Charge transfer with four strictly correlated electrons on 7 sites of a triangular lattice

A finite lattice model has four electrons, at most one per site. Along two unit vectors at 60°, the sites are A (2,0), B (0,1), C (2,1), D (0,2), E (1,2), F (2,2), G (0,3):

     A
  B   C
   D E F
    G

The screened pair energy 100 exp(−r/2)/r is rounded to w = 61, 24, 18, 10 at squared distances r² = 1, 3, 4, 7. For 0 ≤ x ≤ 0.7 the mean occupations are ρ = A 0.2 + x, B 0.5, C 0.3 + x, D 1 − x, E 1 − x, F 0.3 + x, G 0.7 − x. A plan is a mixture of configurations (lists of occupied sites) with these means, and V(x) is the least mean repulsion of any plan.

The pair energies are
   B  C  D  E  F  G
A 24 61 18 24 18 10
B    18 61 24 10 18
C       24 61 61 18
D          61 18 61
E             61 61
F                24

Lower bounds. For a potential u on the sites, let c be the least of repulsion minus summed u over the 35 configurations. Averaging over a plan gives V(x) ≥ c + Σ u_i ρ_i(x), a line of slope u_A + u_C + u_F − u_D − u_E − u_G. Each u below is optimal at the stated x, and a configuration that attains c is in brackets.
1. At x = 0, u = (0, 51, 51, 137, 137, 43, 94) has c = 235 − 368 = −133 (ADEG) and Σuρ = 393.5 − 274x, so V ≥ 260.5 − 274x.
2. At x = 0.7, u = (51, 0, 125, 8, 94, 74, 0) has c = 212 − 270 = −58 (ABCE) and Σuρ = 171.9 + 148x, so V ≥ 113.9 + 148x.
3. Lines 1 and 2 cross at x ≈ 0.35, where u = (6, 0, 55, 43, 57, 6, 0) has c = 149 − 61 = 88 (ABCG) and Σuρ = 119.5 − 33x, so V ≥ 207.5 − 33x.
4. Lines 1 and 3 cross at x ≈ 0.22, where u = (0, 35, 57, 121, 123, 43, 72) has c = 200 − 287 = −87 (ADEF) and Σuρ = 341.9 − 216x, so V ≥ 254.9 − 216x.
5. Lines 2 and 3 cross at x ≈ 0.52, where u = (37, 0, 111, 37, 109, 60, 23) has c = 212 − 257 = −45 (ABCE) and Σuρ = 220.8 + 39x, so V ≥ 175.8 + 39x.
6. Lines 1 and 4 cross at x ≈ 0.10, where u = (0, 37, 51, 123, 123, 37, 74) has c = 235 − 320 = −85 (ADEG) and Σuρ = 342.7 − 232x, so V ≥ 257.7 − 232x.
7. Lines 3 and 4 cross at x ≈ 0.26, where u = (0, 6, 57, 69, 71, 14, 20) has c = 192 − 146 = 46 (ACDG) and Σuρ = 178.3 − 89x, so V ≥ 224.3 − 89x.
8. Lines 3 and 5 cross at x ≈ 0.44, where u = (12, 4, 86, 43, 86, 37, 0) has c = 161 − 139 = 22 (ABEF) and Σuρ = 170.3 + 6x, so V ≥ 192.3 + 6x.
9. Lines 2 and 5 cross at x ≈ 0.57, where u = (43, 0, 117, 8, 86, 66, 0) has c = 212 − 246 = −34 (ABCE) and Σuρ = 157.5 + 132x, so V ≥ 123.5 + 132x.
10. Lines 4 and 6 cross at x ≈ 0.18, where u = (0, 35, 51, 121, 123, 37, 72) has c = 200 − 281 = −81 (ADEF) and Σuρ = 338.3 − 228x, so V ≥ 257.3 − 228x.
11. Lines 4 and 7 cross at x ≈ 0.24, where u = (0, 35, 57, 98, 100, 43, 49) has c = 200 − 241 = −41 (ADEF) and Σuρ = 279.8 − 147x, so V ≥ 238.8 − 147x.
12. Lines 3 and 8 cross at x ≈ 0.39, where u = (10, 4, 59, 43, 61, 10, 0) has c = 149 − 73 = 76 (ABCG) and Σuρ = 128.7 − 25x, so V ≥ 204.7 − 25x.
13. Lines 5 and 9 cross at x ≈ 0.56, where u = (43, 0, 117, 31, 109, 66, 23) has c = 212 − 269 = −57 (ABCE) and Σuρ = 219.6 + 63x, so V ≥ 162.6 + 63x.

Upper bounds. At both ends, and wherever the highest line changes, a plan attains it:
x = 0: 0.3 BDEF + 0.3 CDEG + 0.2 ADEG + 0.2 BDEG costs 0.3·235 + 0.3·286 + 0.2·235 + 0.2·286 = 260.5.
Lines 1 and 6, x = 2.8/42 = 1/15: 11/30 BDEF + 4/15 ADEG + 7/30 CDEG + 1/15 BCDG + 1/15 BCEG costs (11/30)·235 + (4/15)·235 + (7/30)·286 + (1/15)·200 + (1/15)·200 = 7267/30.
Lines 6 and 10, x = 0.4/4 = 0.1: 0.3 BDEF + 0.2 ADEG + 0.2 CDEG + 0.1 ADFG + 0.1 BCDE + 0.1 BCEG costs 0.3·235 + 0.2·235 + 0.2·286 + 0.1·149 + 0.1·249 + 0.1·200 = 234.5.
Lines 10 and 4, x = 2.4/12 = 0.2: 0.2 ADEF + 0.2 ADFG + 0.2 BCDE + 0.2 BCEG + 0.1 BDEF + 0.1 CDEG costs 0.2·200 + 0.2·149 + 0.2·249 + 0.2·200 + 0.1·235 + 0.1·286 = 211.7.
Lines 4 and 11, x = 16.1/69 = 7/30: 4/15 ADEF + 7/30 BCDE + 7/30 BCEG + 1/6 ADFG + 1/15 CDFG + 1/30 BDEF costs (4/15)·200 + (7/30)·249 + (7/30)·200 + (1/6)·149 + (1/15)·206 + (1/30)·235 = 204.5.
Lines 11 and 7, x = 14.5/58 = 0.25: 0.3 ADEF + 0.25 BCEG + 0.2 BCDE + 0.15 ADFG + 0.05 BCDF + 0.05 CDFG costs 0.3·200 + 0.25·200 + 0.2·249 + 0.15·149 + 0.05·192 + 0.05·206 = 202.05.
Lines 7 and 3, x = 16.8/56 = 0.3: 0.4 ADEF + 0.3 BCEG + 0.2 BCDF + 0.1 ACDG costs 0.4·200 + 0.3·200 + 0.2·192 + 0.1·192 = 197.6.
Lines 3 and 12, x = 2.8/8 = 0.35: 0.35 ADEF + 0.15 ACDE + 0.15 BCDF + 0.15 BCEG + 0.15 BCFG + 0.05 ABCG costs 0.35·200 + 0.15·249 + 0.15·192 + 0.15·200 + 0.15·149 + 0.05·149 = 195.95.
Lines 12 and 8, x = 12.4/31 = 0.4: 0.3 ACDE + 0.3 BCFG + 0.2 ADEF + 0.1 ABEF + 0.1 BCDF costs 0.3·249 + 0.3·149 + 0.2·200 + 0.1·161 + 0.1·192 = 194.7.
Lines 8 and 5, x = 16.5/33 = 0.5: 0.3 ACDF + 0.2 ABEF + 0.2 ACDE + 0.2 BCFG + 0.1 BCEF costs 0.3·200 + 0.2·161 + 0.2·249 + 0.2·149 + 0.1·235 = 195.3.
Lines 5 and 13, x = 13.2/24 = 0.55: 0.45 ACDF + 0.15 ABEF + 0.15 BCEF + 0.1 ABCE + 0.1 BCFG + 0.05 ACEG costs 0.45·200 + 0.15·161 + 0.15·235 + 0.1·212 + 0.1·149 + 0.05·235 = 197.25.
Lines 13 and 9, x = 39.1/69 = 17/30: 13/30 ACDF + 1/6 BCEF + 2/15 ABCE + 2/15 ABEF + 1/15 ACFG + 1/15 BCFG costs (13/30)·200 + (1/6)·235 + (2/15)·212 + (2/15)·161 + (1/15)·192 + (1/15)·149 = 198.3.
Lines 9 and 2, x = 9.6/16 = 0.6: 0.4 ACDF + 0.2 BCEF + 0.1 ABCE + 0.1 ABCF + 0.1 ABEF + 0.1 ACFG costs 0.4·200 + 0.2·235 + 0.1·212 + 0.1·192 + 0.1·161 + 0.1·192 = 202.7.
x = 0.7: 0.4 ABCF + 0.3 ACDF + 0.2 ACEF + 0.1 BCEF costs 0.4·192 + 0.3·200 + 0.2·286 + 0.1·235 = 217.5.
Mixing neighbouring plans attains it in between, so V is exact throughout. Its greatest sag below its end-to-end chord is 44.47, and relative to that the largest gap was 69% with 2 lines, 16% with 3, 12% with 4, 5.2% with 5 or 6, 4.4% with 7, 1.2% with 8 to 10, 0.71% with 11 and 0.67% with 12.

At a kink two potentials are optimal, so their difference stops a combination of counts n from fluctuating:
x | slope | in every optimal plan
1/15 | −274 → −232 | 7n(AC) + 4n(F) − 3n(G) = 4, and also n(ACF) = 1
0.1 | −232 → −228 | n(BDG) = 2
0.2 | −228 → −216 | n(CF) = 1
7/30 | −216 → −147 | n(DEG) = 2
0.25 | −147 → −89 | n(AC) = 1
0.3 | −89 → −33 | 16n(A) + 12n(C) + 10n(B) + 9n(F) + 6n(E) + 3n(G) = 31, and also n(AB) = 1
0.35 | −33 → −25 | n(DG) = 1
0.4 | −25 → 6 | 27n(CF) + 25n(E) + 2n(A) = 54, and also n(ACF) = 2
0.5 | 6 → 39 | 2n(AC) − 27n(B) − 29n(D) = −25, and also n(BD) = 1
0.55 | 39 → 63 | n(ACF) − n(D) = 2
17/30 | 63 → 132 | n(DEG) = 1
0.6 | 132 → 148 | n(BDG) = 1
For any bias b between −216 and −147, V(x) − bx is least at x = 7/30.